A spin glass with local fields on the triangular tube, repeating every 21 sites

The infinite triangular tube has sites (0,0,0), (0,1,0), (0,0,1), repeated with period (1,0,0), with metric R² = x² + y² + yz + z². Spins σ = ±1 have H = −Σ J σσ′ − Σ η σ, with bonds on the pairs at R² = 1. The couplings have period (7,0,0). A cell's sites are a (0,0,0), b (1,0,0), c (2,0,0), d (3,0,0), e (4,0,0), f (5,0,0), g (6,0,0), h (0,1,0), i (1,1,0), j (2,1,0), k (3,1,0), l (4,1,0), m (5,1,0), n (6,1,0), o (0,0,1), p (1,0,1), q (2,0,1), r (3,0,1), s (4,0,1), t (5,0,1), u (6,0,1). Two letters name a bond, which may cross into the next cell. Unless listed, J = 1 and η = 0.

Sample 1: J = −1 on fg, hi, jk, st; η = −1 on t; η = 1 on h, p; η = −2 on f, s; η = 2 on c, o.
Sample 2: J = −1 on ah, bc, ef, jq; η = −1 on c, j; η = 1 on h, k, p; η = −2 on b, l, q, r; η = 2 on u.
Sample 3: J = −1 on ah, ao, ft, tu; η = −1 on b, d, t; η = 1 on g, l; η = −2 on q; η = 2 on i, p.
Sample 4: J = −1 on ah, el, hi, ou; η = −1 on h, j, s, t; η = 1 on a, l, p; η = 2 on g.

Bound each sample's ground-state energy per cell, E₀, over all configurations of the infinite lattice.

Per cell, E = −S + 2W, where S is the sum of the strengths |J| and |η|, and W is that sum over the broken (positive) terms. A loop with a negative product of J, or a path [a…b] with a negative product of J and its two end fields, must break one of these terms. If such loops and paths are weighted so that those through each term add to at most its strength, their total weight is at most W. Those tried here repeat no letter, paths have at most 6 terms, and loops must close in the infinite lattice.

Sample 1 has S = 53. Its shortest candidate has 3 terms ([st]), and the best weights give W ≥ 1. Breaking st in every cell would pay for it, but gives abih no break. Allowing up to 4, 5 terms (12, 47 candidates) gives 5, 6.
The certificate puts weight 1 on [st], cdkj, fgut, hipo, [fmnh], [pqrs]. So E₀ ≥ −53 + 2·6 = −41.
Setting σ = −1 only on d, e, f, k, l, m, r, s, t breaks cd, hi, mn, qr, st, tu, so W = 6 and E₀ = −41. The shortest loops and paths proved 17% of W.

Sample 2 has S = 57. Its shortest candidates have 3 terms ([bc], [bp], [jk], [jq], [kl], [kr], [pq], aho, cjq), and the best weights give W ≥ 5. Breaking ah, bc, jq, k, p in every cell (a single letter is a field) would pay for these, but gives efts no break. Allowing up to 4, 5 terms (32, 92 candidates) gives 7, 9.
The certificate puts weight 1 on aho, cjq, [bc], [kl], [pq], efts, [hij], [bagu], [lmnu]. So E₀ ≥ −57 + 2·9 = −39.
Setting σ = −1 on the whole cell breaks ah, bc, ef, jq, h, k, p, u, so W = 9 and E₀ = −39. The shortest loops and paths proved 56% of W. A ground state can break terms with spare strength only at zero density, and here these are bi, bp, cd, de, dk, dr, el, fg, fm, gn, hn, ip, jk, kr, ls, mt, op, ou, qr, rs, tu, q, r.

Sample 3 has S = 53. Its shortest candidates have 3 terms ([bi], [bp], [pq], fmt), and the best weights give W ≥ 3. Breaking fm, pq, b in every cell would pay for these, but gives abpo no break. Allowing up to 4 terms (19 candidates) gives 8.
The certificate puts weight 1 on [bp], [pq], abih, aguo, efts, mnut, [del], [ijq]. So E₀ ≥ −53 + 2·8 = −37.
Setting σ = −1 only on a, t breaks ab, ag, mt, st, b, d, q, so W = 8 and E₀ = −37. The shortest loops and paths proved 38% of W. Strength is spare on bc, cd, cj, cq, dk, dr, fg, fm, gn, hn, ho, ip, jk, kl, kr, lm, ls, op, qr, rs, g, i, t.

Sample 4 has S = 51. Its shortest candidates have 3 terms ([ls], aho, els), and the best weights give W ≥ 2. Breaking ah, ls in every cell would pay for these, but gives aguo no break. Allowing up to 4 terms (20 candidates) gives 7.
The certificate puts weight 1 on [ls], aguo, efml, hipo, [gnh], [gft], [jqp]. So E₀ ≥ −51 + 2·7 = −37.
Setting σ = −1 only on h breaks el, hn, ho, ou, j, s, t, so W = 7 and E₀ = −37. The shortest loops and paths proved 29% of W. Strength is spare on ab, ah, bc, bi, bp, cd, cj, cq, de, dk, dr, es, ij, jk, kl, kr, mn, mt, nu, qr, rs, st, tu, a.

All this took 2 s.